Four neutrons in the 0k17/2 shell with a Gaussian force: bounds on the lowest I = 2 level

Four neutrons occupy one j = 17/2 orbit, a finite basis of 18 states. In MeV,
H = −2 n₀ − 1.71 n₂ − 1.2 n₄ − 0.69 n₆ − 0.29 n₈ + 0.03 n₁₀ + 0.32 n₁₂ + 0.71 n₁₄ + 1.55 n₁₆,
where n_J counts the pairs of angular momentum J = 0, 2, …, 16. The pair energies come, scaled and rounded, from an attraction ∝ exp(−r²/μ²) in even partial waves, and a repulsion half as strong in odd ones, with μ = 2 in units of the oscillator length. Bound E, the lowest of the five levels with total spin I = 2.

Bounds are rounded outwards (lower ones down, upper ones up), and the certificate's collected terms down. Gaps and percentages come from the printed numbers.

⟨H⟩ depends only on the mean n_J ≥ 0, so minimizing it under any conditions that every state obeys bounds E from below. There are 4·3/2 = 6 pairs, so E ≥ 6·(−2) = −12. Written as a sum over pairs, I² fixes X = 6 n₂ + 20 n₄ + 42 n₆ + 72 n₈ + 110 n₁₀ + 156 n₁₂ + 210 n₁₄ + 272 n₁₆ at I(I + 1) + 4·2·j(j + 1) = 6 + 646 = 652. These sum rules give −3.587, at n₀ ≈ 2.90 and n₁₄ ≈ 3.10.

The square of the rank-k multipole operator (k = 2, …, 17) can't be negative. Recoupled into pairs, it is G_k = 4 + 2 Σ R_k(J) n_J ≥ 0, with R_k(J) = −18{17/2 17/2 J; 17/2 17/2 k} (a 6j symbol). With v particles unpaired (the seniority), the quasi-spin Casimir gives n₀ = (4 − v)(16 − v)/36. The levels divide into 1 with v = 2 and 4 with v = 4, so n₀ ≤ 7/9.

Of these 17 inequalities the minimum violates eight. Each step imposes the violated one that raises the bound most. Only the closest runners-up are named, and bounds come from the unrounded minima.
1. G₃ = 4 − (9044 n₀ + 7091 n₂ + 3241 n₄ − 994 n₆ − 3766 n₈ − 3595 n₁₀ − 329 n₁₂ + 3640 n₁₄ + 1904 n₁₆)/4522 is −4.3 there. Imposing G₃ ≥ 0 gives E ≥ −2.476, at n₀ ≈ 1.964, n₁₂ ≈ 3.620 and n₁₄ ≈ 0.4157. In its place, G₁₇ (which was −1.8) would give −2.819, n₀ ≤ 7/9 would give −3.123 and G₉ (which was −4.0) would give −3.233.
2. Imposing n₀ ≤ 7/9 gives E ≥ −2.329, at n₀ = 7/9, n₂ ≈ 1.34, n₁₂ ≈ 3.17 and n₁₄ ≈ 0.712. In its place, G₁₁ (which was −2.5) would give −2.396, G₁₃ (which was −0.95) would give −2.439 and G₇ (which was −0.44) would give −2.444.
Now all 17 hold. For a certificate, subtract the conditions with rounded multipliers, collect terms, and give all 6 pairs the lowest coefficient:
H ≥ H − 0.232 G₃ − 0.124 (7/9 − n₀) − 0.011 (X − 652)
≥ 6.1475 − 1.4120 n₀ − 1.4122 n₂ − 1.2538 n₄ − 1.2030 n₆ − 1.2753 n₈ − 1.3645 n₁₀ − 1.4129 n₁₂ − 1.4133 n₁₄ − 1.3444 n₁₆
≥ 6.1475 − 6·1.4133 ≥ −2.333. The unrounded certificate, which isn't printed, proves the stronger −2.329.
Leaving out one group at a time, the linear program falls to −3.123 without the odd-rank G_k and to −2.389 without seniority, and can spare the even-rank G_k.

Trial states in this sector bound E from above. The one of seniority 2, with n_J ≈ 0.78, 1.01, 0.47, 0.54, 0.52, 0.43, 0.39, 0.58, 1.27, gives E ≤ −1.860. One of greatest G₂, with n_J ≈ 0.50, 0.73, 1.12, 1.30, 0.33, 0.03, 0.0008, 0.003, 2.00, gives E ≤ −1.473. The best I = 2 vector in 123 determinants (10 ms), with n_J ≈ 0.56, 1.38, 0.10, 0.12, 0.36, 0.80, 1.20, 1.09, 0.39, gives E ≤ −1.997. The best vector's excess of 0.336 MeV over −2.333 comes from the certificate's terms (multiplier times value in the unrounded state), led by 0.232·0.643 for G₃ (44%), 0.138·0.363 for n₈ (15%), 0.0488·0.797 for n₁₀ (12%), 0.0689·0.394 for n₁₆ (8%) and 0.124·0.214 for (7/9 − n₀) (8%).

For O of the form a†a†a† (T1) or a†a†a (T2), the three-body terms of O†O + OO† ≥ 0 cancel, which leaves 46 matrix conditions on the n_J, of size ≤ 9. Step 2 violates twelve, above all T2 at rank 11/2. That one implies −66 n₀ − 38 n₂ + 6 n₄ + 51 n₆ + 71 n₈ + 119 n₁₀ + 19 n₁₂ − 9 n₁₄ + 11 n₁₆ ≥ 0, where step 2 has −48, and this cut alone gives −2.299. With all 46, a minimum (uncertified) has n_J ≈ 0.78, 1.25, 0.00, 0.00, 0.00, 0.76, 2.09, 1.12, 0.00.
conditions | E ≥ | gap | time
sum rules | −3.587 | 42% | <1 ms
linear program | −2.329 | 8.8% | 1 ms
+ T1 | −2.329 | 8.8% | 20 ms
+ T2 | −2.212 | 5.7% | 50 ms
Gaps to the upper bound are shares of the 3.766 MeV of binding below 1.769, the mean energy of all states. So −2.212 ≤ E ≤ −1.997 MeV, with the lower bound from the T2 row, whose own certificate isn't printed.

Nearby spins have these numbers of levels, two lower bounds and upper bound.
I | levels | linear program | + T1, T2 | E ≤
0 | 3 | −2.455 | −2.391 | −2.336
2 | 5 | −2.329 | −2.212 | −1.997
3 | 2 | −2.167 | −1.955 | −1.208
4 | 7 | −2.175 | −2.076 | −1.724
5 | 4 | −1.969 | −1.791 | −1.278
6 | 8 | −1.933 | −1.838 | −1.067
7 | 5 | −1.683 | −1.505 | −0.732
8 | 9 | −1.603 | −1.505 | −0.709
The ground state lies at or below −2.336. Run on all 27 possible spins, listed or not, the linear program proves that it has I = 0, the least bound among the rest being −2.329 at I = 2.